Foreseeing from small pieces where a 2-RDM bound needs help: the valence electrons of germylene with its Ge–H3 bond stretched to 3.15 Å

Germylene (GeH₂, SMILES [GeH2]), with its Ge–H3 bond stretched from 1.61 to 3.15 Å. Bond lengths in Å: Ge–H2 1.61. We keep 6 electrons in 6 localized RHF/def2-SVP orbitals, and freeze the other 28. Filled in the mean field: 1 = σ(Ge–H2), 2 = s(Ge), 3 = σ(Ge–H3). Empty: 4 = p(Ge), 5 = σ*(Ge–H3), 6 = σ*(Ge–H2).

H = Σ h_pq E_pq + ½ Σ (pq|rs)(E_pq E_rs − δ_qr E_ps), where E_pq = a_p†a_q + b_p†b_q, and a and b annihilate up and down electrons. Our bounds are for this finite model, defined by these rounded integrals, with h_pq = h_qp, (pq|rs) = (qp|rs) = (rs|pq) and all others zero. Repulsion integrals under 6 were replaced by their mean field. All energies are in millihartree.
h11 = −2055, h22 = −1937, h33 = −1455, h44 = −1658, h55 = −1536, h66 = −1504, h12 = −167, h13 = −13, h15 = −17, h16 = −27, h23 = −42, h25 = −56, h26 = −106, h35 = −164, h36 = −24, h56 = −6
(11|11) = 549, (11|22) = 283, (11|33) = 201, (11|44) = 300, (11|55) = 255, (11|66) = 463, (22|22) = 436, (22|33) = 212, (22|44) = 361, (22|55) = 297, (22|66) = 317, (33|33) = 372, (33|44) = 206, (33|55) = 317, (33|66) = 202, (44|44) = 362, (44|55) = 270, (44|66) = 306, (55|55) = 330, (55|66) = 260, (66|66) = 436
(12|12) = 14, (14|14) = 16, (15|15) = 11, (16|16) = 116, (23|23) = 17, (24|24) = 73, (25|25) = 50, (26|26) = 42, (34|34) = 6, (35|35) = 122, (36|36) = 6, (45|45) = 15, (46|46) = 19, (56|56) = 14
(11|12) = 30, (11|13) = −6, (11|16) = −93, (11|26) = 62, (11|35) = 62, (11|36) = 12, (22|16) = 56, (22|23) = −6, (22|26) = −22, (22|35) = 85, (22|56) = −9, (33|12) = 6, (33|13) = 7, (33|15) = 8, (33|16) = 15, (33|23) = 16, (33|25) = 28, (33|26) = 6, (33|35) = −93, (33|56) = 15, (44|12) = 15, (44|16) = 40, (44|26) = 14, (44|35) = 69, (55|12) = 11, (55|16) = 30, (55|23) = 8, (55|25) = 15, (55|26) = 10, (55|35) = −20, (55|56) = 7, (66|12) = 16, (66|16) = −70, (66|26) = 37, (66|35) = 64, (66|36) = 10
(12|16) = 9, (12|26) = 22, (13|15) = 7, (13|25) = 6, (13|56) = 7, (14|24) = 14, (14|46) = 15, (15|23) = 6, (15|25) = 10, (15|36) = 6, (15|56) = 11, (16|26) = −12, (16|35) = 14, (23|25) = 29, (23|56) = 6, (24|46) = 16, (25|56) = 11, (34|45) = 9, (35|36) = 8, (35|56) = −8, (36|56) = 7

We want to raise a lower bound on the energy E of the lowest singlet. In a large molecule, trying every condition would be too slow. Can small pieces of it, as in the method of increments, tell us which to add? The variational 2-RDM (two-electron reduced density matrix) lower bound, or bootstrap, is a semidefinite program. Its unknowns are the one- and two-body moments (expectation values), and it minimizes ⟨H⟩ under conditions that the true state meets. The moments that it finds, the minimizer, need not be those of any state. They can be taken real, and averaged over spin rotations and the changes of orbitals' signs that leave H unchanged. We start with the sum rules ⟨N⟩ = 6, ⟨E_pq N⟩ = 6⟨E_pq⟩ and ⟨S²⟩ = 0, and with ⟨O†O⟩ ≥ 0 for every O that removes two electrons (the P condition), adds two (Q) or moves one (G). At each step we try several further conditions, and keep the cheapest that gains at least nine tenths as much as the best.

For orbital 1, say, α1 = a1†a1, β1 = b1†b1, α1′ = 1 − α1, n1 = E11, m1 = 2 − n1, S1 is its spin, and z1 and d1 project on zero and double occupation. A configuration lists the number of electrons in each orbital. The upper bound comes from a truncated configuration-interaction (CI) trial state, here multireference CISD (up to two electrons moved from 222000 or 220020), at −6895.753. Its main configurations, with their weights rounded down, are 222000 79.5%, 220020 15.2%, 221010 1.6%, 202200 1.3%, 022002 0.98%, 200220 0.25%. We build several such states with the help of full CI, which is affordable here, and pick one with a small error. Full CI also guides the search, by showing how much is left to gain. Numbers are computed in floating point unless they are called proved. Proved bounds are rounded outwards. Unproved energies and gains can be off by 1 in their last digit, as we round them so that they add up. Working uses the printed numbers, an expectation value given without working uses the unrounded moments, and a 0 may be a small number rounded.

We group each empty orbital with the filled one with which it has the largest exchange integral (pq|pq), which gives {1,6}, {2,4} and {3,5}. A piece is a few of these groups, with the other orbitals frozen at their mean-field occupations. P, Q and G are exact for two electrons or two holes, so the error starts with pairs of groups. We compare them with the lowest singlet of each such piece that has two to four empty orbitals.
piece | filled orbitals | largest integral that excites both | gap
{1,2,4,6} | σ(Ge–H2) and s(Ge) | (14|24) = 14 | 1.280
{1,3,5,6} | σ(Ge–H2) and σ(Ge–H3) | (16|35) = 14 | 0.997
{2,3,4,5} | s(Ge) and σ(Ge–H3) | none | 2.328
If these errors simply added, the whole bound's would be 4.605.

Step 1. P, Q and G give −6904.796, which leaves a gap of 9.043. We show a few of the moments, rounded, in units of 10⁻⁴. We mostly pick ones that differ a lot from the trial state's, or that a test below depends on.
moment | meaning | trial state | minimizer
n4 | electrons in p(Ge) | 323 | 1885
m1m2 | holes in σ(Ge–H2) times holes in s(Ge) | 15 | 366
m1n6 | holes in σ(Ge–H2) times electrons in σ*(Ge–H2) | 505 | 732
S3·S4 | spin correlation of σ(Ge–H3) and p(Ge) | 0 | −815
E53 | an electron from σ(Ge–H3) to σ*(Ge–H3) | 922 | 328
E21² | a pair from σ(Ge–H2) to s(Ge) | 106 | 236
E61² | a pair from σ(Ge–H2) to σ*(Ge–H2) | −2092 | −2465
Against the trial state, the minimizer changes the terms of H that move no electrons by +21.68. Among the others, it saves most on moving an electron from σ(Ge–H3) to σ*(Ge–H3) (−17.36).
With K = n4 + n5 + n6 electrons excited, ⟨K(K − 1)⟩/⟨K⟩ would be 1 for double excitations alone. It is 1.05 in the trial state and 1.34 in the minimizer, whose excitations come in larger bunches.

To find the numbered tests, we scan thousands of simple inequalities at the minimizer, and pick a few that it breaks, favouring short ones with a large estimated gain.

Erdahl's T1 condition is ⟨O†O + OO†⟩ ≥ 0 for any sum O of products of three annihilators. The three-body terms cancel.
(1) This tests the amplitude for moving a pair from σ(Ge–H2) to s(Ge) with the T1 operators u = a1b1a6 and v = a2b2a6, writing (u,v) for ⟨u†v + vu†⟩.
(u,u) = ⟨α1β1α6 + α1′β1′α6′⟩ = ⟨½ n6 + z1 − ½ m1n6⟩ = ½(395) + 169 − ½(732) = 0.5
(v,v) = ⟨α2β2α6 + α2′β2′α6′⟩ = ⟨½ n6 + z2 − ½ m2n6⟩ = ½(395) + 325 − ½(374) = 335.5
(u,v) = ⟨a2†b2†b1a1⟩ = ⟨½ E21²⟩ = ½(236) = 118
For O = 4u − v, (O,O) = 16(0.5) + 335.5 − 8(118) = −600.5, which is impossible. The trial state gives 140.

T2 is like T1, but for products of a creator followed by two annihilators.
(2) This tests the amplitude for moving a pair from σ(Ge–H2) to s(Ge) with the T2 operators u = b2†a1a6, v = b2†a1a2 and w = b1†a2a6.
(u,u) = ⟨α1β2′α6 + α1′β2α6′⟩ = ⟨½ m1 − ¼ m1m2 − ¼ m1n6 + ¼ m2n6 + ⅓ S1·S2 + ⅓ S1·S6 + ⅓ S2·S6⟩ = ½(385) − ¼(366) − ¼(732) + ¼(374) + ⅓(−11) + ⅓(1) + ⅓(−1) ≈ 7.8
(v,v) = ⟨α1α2β2′ + α1′α2′β2⟩ = ⟨½ m2 − z2 + ⅔ S1·S2⟩ = ½(711) − 325 + ⅔(−11) ≈ 23.2
(w,w) = ⟨β1′α2α6 + β1α2′α6′⟩ = ⟨½ m2 − ¼ m1m2 + ¼ m1n6 − ¼ m2n6 + ⅓ S1·S2 + ⅓ S1·S6 + ⅓ S2·S6⟩ = ½(711) − ¼(366) + ¼(732) − ¼(374) + ⅓(−11) + ⅓(1) + ⅓(−1) ≈ 350
(u,v) = ⟨−a6†a2α1′ + a6†a2β2′⟩ = ⟨½ E62m2 − ⅙ E62m1 − ⅙ E61E12⟩ = ½(−28) − ⅙(18) − ⅙(32) ≈ −22.3
(u,w) = ⟨−a2†b2†b1a1⟩ = ⟨−½ E21²⟩ = −½(236) = −118
(v,w) = ⟨a6†b2†b1a1⟩ = ⟨½ E21E61⟩ = ½(21) = 10.5
For O = 7u + 3v + 2w, (O,O) = 49(7.8) + 9(23.2) + 4(350) + 42(−22.3) + 28(−118) + 12(10.5) ≈ −2124, which is impossible. The trial state gives 670.

Braces limit O to some orbitals. Doublet or quartet limits O to that spin. We can ask that a few orbitals have a positive reduced density matrix, with only the electron numbers and spins that the other orbitals can complete. Its higher moments are new unknowns, shared with any other condition on those orbitals.
A condition's cost is its number of Lagrange multipliers: one for an equation or inequality, and r(r + 1)/2 for each spin block with r rows, which makes 2034 for P, Q and G. Its gain is the rise in the bound when we add it and solve again. Its gain in its piece is defined in the same way, for the piece made of its own orbitals, with the conditions kept so far that lie there.
condition | cost | gain in its piece | gain
T1 on {1,2,4,6} | 220 | 1.251 | 1.474
T1 on {2,3,4,5} | 220 | 2.223 | 1.519
quartet T2 on {1,2,4,6} | 300 | 1.251 | 0.944
quartet T2 on {1,3,5,6} | 300 | 0.951 | 1.043
density matrix of {1,3,5,6} | 860 | 0.997 | 2.124
density matrix of {2,3,4,5} | 860 | 2.328 | 2.008
We keep the density matrix of {1,3,5,6}, and the gap falls to 6.919.

Step 2.
moment | meaning | trial state | minimizer
n4 | electrons in p(Ge) | 323 | 1591
m1m2 | holes in σ(Ge–H2) times holes in s(Ge) | 15 | 387
m1n6 | holes in σ(Ge–H2) times electrons in σ*(Ge–H2) | 505 | 665
S3·S4 | spin correlation of σ(Ge–H3) and p(Ge) | 0 | −592
E53 | an electron from σ(Ge–H3) to σ*(Ge–H3) | 922 | 479
⟨K(K − 1)⟩/⟨K⟩ is 1.33, against 1.05 in the trial state.

The negative eigenvalues of the whole T1 matrix, over spin orbitals, add up to −2946 in those units, with most weight on products of the orbitals 235 (14%), 245 (11%), 146 (9%) and 255 (7%). Those of T2 add up to −12920, led by 3†25 (6%), 5†34 (4%), 2†16 (4%) and 2†23 (4%).

(3) This tests the amplitude for moving a pair from s(Ge) to p(Ge) with the T1 operators u = a1b1a6, v = a2b2a6 and w = a4b4a6.
(u,u) = ⟨α1β1α6 + α1′β1′α6′⟩ = ⟨½ n6 + z1 − ½ m1n6⟩ = ½(377) + 153 − ½(665) = 9
(v,v) = ⟨α2β2α6 + α2′β2′α6′⟩ = ⟨½ n6 + z2 − ½ m2n6⟩ = ½(377) + 307 − ½(376) = 307.5
(w,w) = ⟨α4β4α6 + α4′β4′α6′⟩ = ⟨1 − n4 − ½ n6 + d4 + ½ n4n6⟩ = 10000 − 1591 − ½(377) + 299 + ½(382) = 8710.5
(u,v) = ⟨a2†b2†b1a1⟩ = ⟨½ E21²⟩ = ½(184) = 92
(u,w) = ⟨a4†b4†b1a1⟩ = ⟨½ E41²⟩ = ½(−444) = −222
(v,w) = ⟨a4†b4†b2a2⟩ = ⟨½ E42²⟩ = ½(−2854) = −1427
For O = 15u − 8v − w, (O,O) = 225(9) + 64(307.5) + 8710.5 − 240(92) − 30(−222) + 16(−1427) = −7836.5, which is impossible. The trial state gives 4369.

(4) This tests the amplitude for moving an electron from s(Ge) to σ*(Ge–H2) with the T2 operators u = b2†a1a6, v = b1†a2a6 and w = b4†a1a4.
(u,u) = ⟨α1β2′α6 + α1′β2α6′⟩ = ⟨½ m1 − ¼ m1m2 − ¼ m1n6 + ¼ m2n6 + ⅓ S1·S2 + ⅓ S1·S6 + ⅓ S2·S6⟩ = ½(357) − ¼(387) − ¼(665) + ¼(376) + ⅓(−16) + ⅓(2) + ⅓(−4) = 3.5
(v,v) = ⟨β1′α2α6 + β1α2′α6′⟩ = ⟨½ m2 − ¼ m1m2 + ¼ m1n6 − ¼ m2n6 + ⅓ S1·S2 + ⅓ S1·S6 + ⅓ S2·S6⟩ = ½(678) − ¼(387) + ¼(665) − ¼(376) + ⅓(−16) + ⅓(2) + ⅓(−4) = 308.5
(w,w) = ⟨α1α4β4′ + α1′α4′β4⟩ = ⟨½ n4 − d4 + ⅔ S1·S4⟩ = ½(1591) − 299 + ⅔(2) ≈ 498
(u,v) = ⟨−a2†b2†b1a1⟩ = ⟨−½ E21²⟩ = −½(184) = −92
(u,w) = ⟨−a6†b4†b2a4⟩ = ⟨−⅙ E62n4 − ⅓ E42E64⟩ = −⅙(−152) − ⅓(−266) = 114
(v,w) = 0
For O = 5u + v − w, (O,O) = 25(3.5) + 308.5 + 498 + 10(−92) − 10(114) − 2(0) = −1166, which is impossible. The trial state gives 201.

condition | cost | gain in its piece | gain
T1 on {1,2,4,6} | 220 | 1.251 | 0.873
T1 on {1,3,5,6} | 220 | 0.000 | 0.000
T1 on {2,3,4,5} | 220 | 2.223 | 1.271
quartet T2 on {1,3,5,6} | 300 | 0.000 | 0.000
quartet T2 on {2,3,4,5} | 300 | 2.223 | 1.118
density matrix of {1,2,4,6} | 860 | 1.280 | 2.120
density matrix of {2,3,4,5} | 860 | 2.328 | 1.719
The last addition has cut the gain of quartet T2 on {1,3,5,6} from 1.043 to 0.000. We keep the density matrix of {1,2,4,6}, and the gap falls to 4.799.

Step 3.
moment | meaning | trial state | minimizer
m3 | holes in σ(Ge–H3) | 3356 | 4185
n4 | electrons in p(Ge) | 323 | 1317
m2n5 | holes in s(Ge) times electrons in σ*(Ge–H3) | 202 | 966
S3·S4 | spin correlation of σ(Ge–H3) and p(Ge) | 0 | −457
E53 | an electron from σ(Ge–H3) to σ*(Ge–H3) | 922 | 598
⟨K(K − 1)⟩/⟨K⟩ is 1.26, against 1.05 in the trial state.

(5) This tests the amplitude for moving a pair from σ(Ge–H3) to σ*(Ge–H3) with the T1 operators u = a2a5b5, v = a2a3b3 and w = a2a4b4.
(u,u) = ⟨α2α5β5 + α2′α5′β5′⟩ = ⟨½ m2 + d5 − ½ m2n5⟩ = 1371
(v,v) = ⟨α2α3β3 + α2′α3′β3′⟩ = ⟨1 − ½ m2 − m3 + z3 + ½ m2m3⟩ = 7617
(w,w) = ⟨α2α4β4 + α2′α4′β4′⟩ = ⟨½ m2 + d4 − ½ m2n4⟩ = 48
(u,v) = ⟨a5†b5†b3a3⟩ = ⟨½ E53²⟩ = −3332
(u,w) = ⟨a5†b5†b4a4⟩ = ⟨½ E54²⟩ = 11
(v,w) = ⟨a4†b4†b3a3⟩ = ⟨½ E43²⟩ = 104
For O = 7u + 3v − 3w, (O,O) = 49(1371) + 9(7617) + 9(48) + 42(−3332) − 42(11) − 18(104) = −6114, which is impossible. The trial state gives 4185.

T2′ extends T2 by letting each of its two squares add its own single annihilators, on any of the same orbitals, to O.
condition | cost | gain in its piece | gain
T1 on {1,2,4,6} | 220 | 0.000 | 0.000
density matrix of {2,3,4,5} | 860 | 2.328 | 1.757
T2′ on {1,2,4,6} | 2928 | 0.000 | 0.000
T2′ on {1,3,5,6} | 2928 | 0.000 | 0.000
T2′ on {2,3,4,5} | 2928 | 2.327 | 1.448
We keep the density matrix of {2,3,4,5}, and the gap falls to 3.042.

In one more step we solve with 3 conditions, but find none that narrows the gap, so we stop.

At one of the three steps, a condition with the largest gain in its piece also gained most in the whole. These three additions cost 2580. Leaving out each addition in turn would lose 1.444, 2.158 and 1.757. For comparison, P, Q and G would leave 3.351 with all of T1 at a cost of 2695, or 1.352 with all of T2′ at a cost of 30201.

For the conditions that we kept, the Lagrange multipliers write H as a constant plus terms with nonnegative expectation values (a sum-of-squares certificate, too long to print). Rounding them and the trial state, checking in exact arithmetic and rounding the result outwards proves −6898.796 ≤ E ≤ −6895.753.
Evaluating the certificate in the trial state shows where the remaining gap is, rounded so as to add up: 0.246 in P, 0.539 in Q, 0.851 in G, 0.335 in the density matrix of {1,3,5,6}, 0.703 in the density matrix of {1,2,4,6} and 0.368 in the density matrix of {2,3,4,5}. Full CI gives −6897.028, so 1.275 of the gap is the trial state's own error.